Bounds on the spin states of a linear σ bridge between a t₂g¹ ion with an empty e_g orbital and an e_g¹ ion

The cluster has seven orbitals and four electrons, with model parameters in eV:
- ion A: orbitals xz, yz, xy and z² at ε = −0.6, with z² raised by 1.5; U = 5, J = 0.8
- ligand L: orbital z at ε = −3; U = 3
- ion B: orbitals z² and x²−y² at ε = 0.4, with x²−y² raised by 1; U = 5, J = 0.8
Each atom has Σ εᵢnᵢ + U Σ nᵢ↑nᵢ↓, plus Kanamori's (U − 5J/2)nᵢnⱼ − 2J Sᵢ·Sⱼ + J(c†ᵢ↑c†ᵢ↓cⱼ↓cⱼ↑ + h.c.) for each pair of its orbitals. The hopping −t Σσ (c†ᵢσ cⱼσ + h.c.) has t = 0.8 for A(z²)–L(z) and B(z²)–L(z).

E(S) is this finite model's lowest energy with total spin S, measured from −3.2 eV, the rounded minimum without hopping. Which spin is lowest, and how much of the Hilbert space does a proof need?

Bounds are rounded outwards (lower ones down, upper ones up, after a tiny safety margin that can shift even round values). Unless stated otherwise, differences and percentages come from the printed numbers.

Write n(s) for an atom with n electrons and spin s. The atomic multiplets used below are
- A: 1(1/2) at −0.6; 2(1) at 2.9; 2(0) at 4.5; 3(1/2) at 9.522 and 12.678
- L: 0(0) at 0; 1(1/2) at −3; 2(0) at −3
- B: 0(0) at 0; 1(1/2) at 0.4; 2(0) at 5.519 and 8.081

Sort the states of spin S into classes by the multiplet on each atom. If a state's parts have lengths xₖ, then ⟨H⟩ ≥ Σ fₖxₖ² − 2Σ τₖₗxₖxₗ, where fₖ is class k's atomic energy and τₖₗ, for l < k, is the norm of the hopping between two classes. So this comparison matrix's lowest eigenvalue bounds E(S) from below. H also conserves the parity of the electron count in each of {A(z²), L(z), B(z²)}, A(xz), A(yz), A(xy) and B(x²−y²), so each parity sector can have its own matrix, and E(S) is at least the least of their bounds. Numerically a lowest state lies in (odd, even, odd, even, even) for S = 0 and 1. There the matrix has 17 classes for S = 0 and 17 classes for S = 1, of which the table lists the main ones.

class | A L B | f | τ to earlier rows, S = 0 | τ to earlier rows, S = 1 | x² at the bound, S = 1 | true weight
1 | 1(1/2) 2(0) 1(1/2) | 0 | – | – | 0.887 | 0.903
2 | 2(1) 2(0) 0(0) | 3.1 | no such state | – | 0.008 | 0.003
3 | 2(1) 1(1/2) 1(1/2) | 3.5 | 0.980 to 1 | 0.980 to 1, 1.13 to 2 | 0.075 | 0.065
4 | 2(0) 2(0) 0(0) | 4.7 | – | no such state | – | –
5 | 2(0) 1(1/2) 1(1/2) | 5.1 | 0.566 to 1, 1.13 to 4 | 0.566 to 1 | 0.010 | 0.010
6 | 1(1/2) 1(1/2) 2(0) | 5.119 | 0.755 to 1 | 0.755 to 1 | 0.017 | 0.017
7 | 1(1/2) 1(1/2) 2(0) | 7.681 | 0.265 to 1 | 0.265 to 1 | 0.001 | 0.001
8 | 2(1) 0(0) 2(0) | 11.619 | no such state | 1.07 to 3, 0.800 to 6 | 0.001 | 0.0005
9 | 3(1/2) 1(1/2) 0(0) | 12.878 | 0.737 to 4 | 0.737 to 2 | 0.00004 | 0.00002
10 | 3(1/2) 0(0) 1(1/2) | 13.122 | 0.381 to 3, 0.220 to 5 | 0.381 to 3, 0.220 to 5 | 0.00009 | 0.00008
11 | 2(0) 0(0) 2(0) | 13.219 | 1.07 to 5, 0.800 to 6 | no such state | – | –
12 | 2(1) 0(0) 2(0) | 14.181 | no such state | 0.374 to 3, 0.800 to 7 | 0.00008 | 0.00003
13 | 2(0) 0(0) 2(0) | 15.781 | 0.374 to 5, 0.800 to 7 | no such state | – | –
14 | 3(1/2) 0(0) 1(1/2) | 16.278 | 0.903 to 3, 0.521 to 5, 0.800 to 9 | 0.903 to 3, 0.521 to 5, 0.800 to 9 | 0.0003 | 0.0003
the rest | … | … | … | … | 0.00002 | <0.0001

With their entries unrounded, the whole matrices' lowest eigenvalues are at least −0.4269 and −0.4581. Next, keep all states below a cut in f. Alone they give an upper bound. Keeping their coupling to the rest, whose own block is replaced by floors from its comparison matrix, gives a lower bound. For S = 1 the cuts keep 3, 17, 67, 95 and 183 of 210 states. The last row is a verified diagonalization, and the others took 0.7 s in all.

method | E(0) | E(1)
classes by charge alone | ≥ −0.8733 | ≥ −0.9268
classes by multiplet | ≥ −0.4269 | ≥ −0.4581
classes by multiplet and parity | ≥ −0.4269 | ≥ −0.4581
cut at 1 eV | [−0.427, 0.001] | [−0.459, 0.001]
cut at 3 eV | [−0.427, 0.001] | [−0.459, 0.001]
cut at 6 eV | [−0.4269, −0.4094] | [−0.4524, −0.4146]
cut at 10 eV | [−0.4267, −0.4174] | [−0.4350, −0.4225]
cut at 16 eV | [−0.4267, −0.4221] | [−0.4350, −0.4302]
all states | [−0.42664, −0.42663] | [−0.43498, −0.43497]

For S = 1 the multiplet bound in the sector shown misses the last row's upper end by 0.02313 eV, or 5.3% of |E(1)|, which measures the gain from hopping. Making the true state's couplings between classes all negative accounts for 1% of the unrounded slack; that part is interference around loops of classes. The ground state is a triplet, as the same diagonalization puts the spins not shown at or above 1.929 eV, and the singlet is 8.33 to 8.35 meV higher. Given its upper bound, the rows down to classes by multiplet already exclude the other spin shown.

With every hopping scaled, the bound by multiplet and parity and a numerical eigenvector give these brackets.

factor | E(0) | E(1) | width/|E(1)|
0.25 | [−0.02846, −0.02845] | [−0.02861, −0.02849] | 0.42%
0.5 | [−0.11220, −0.11217] | [−0.1146, −0.1128] | 1.6%
1.5 | [−0.89877, −0.89796] | [−1.017, −0.930] | 9.4%
2 | [−1.4882, −1.4861] | [−1.751, −1.563] | 12%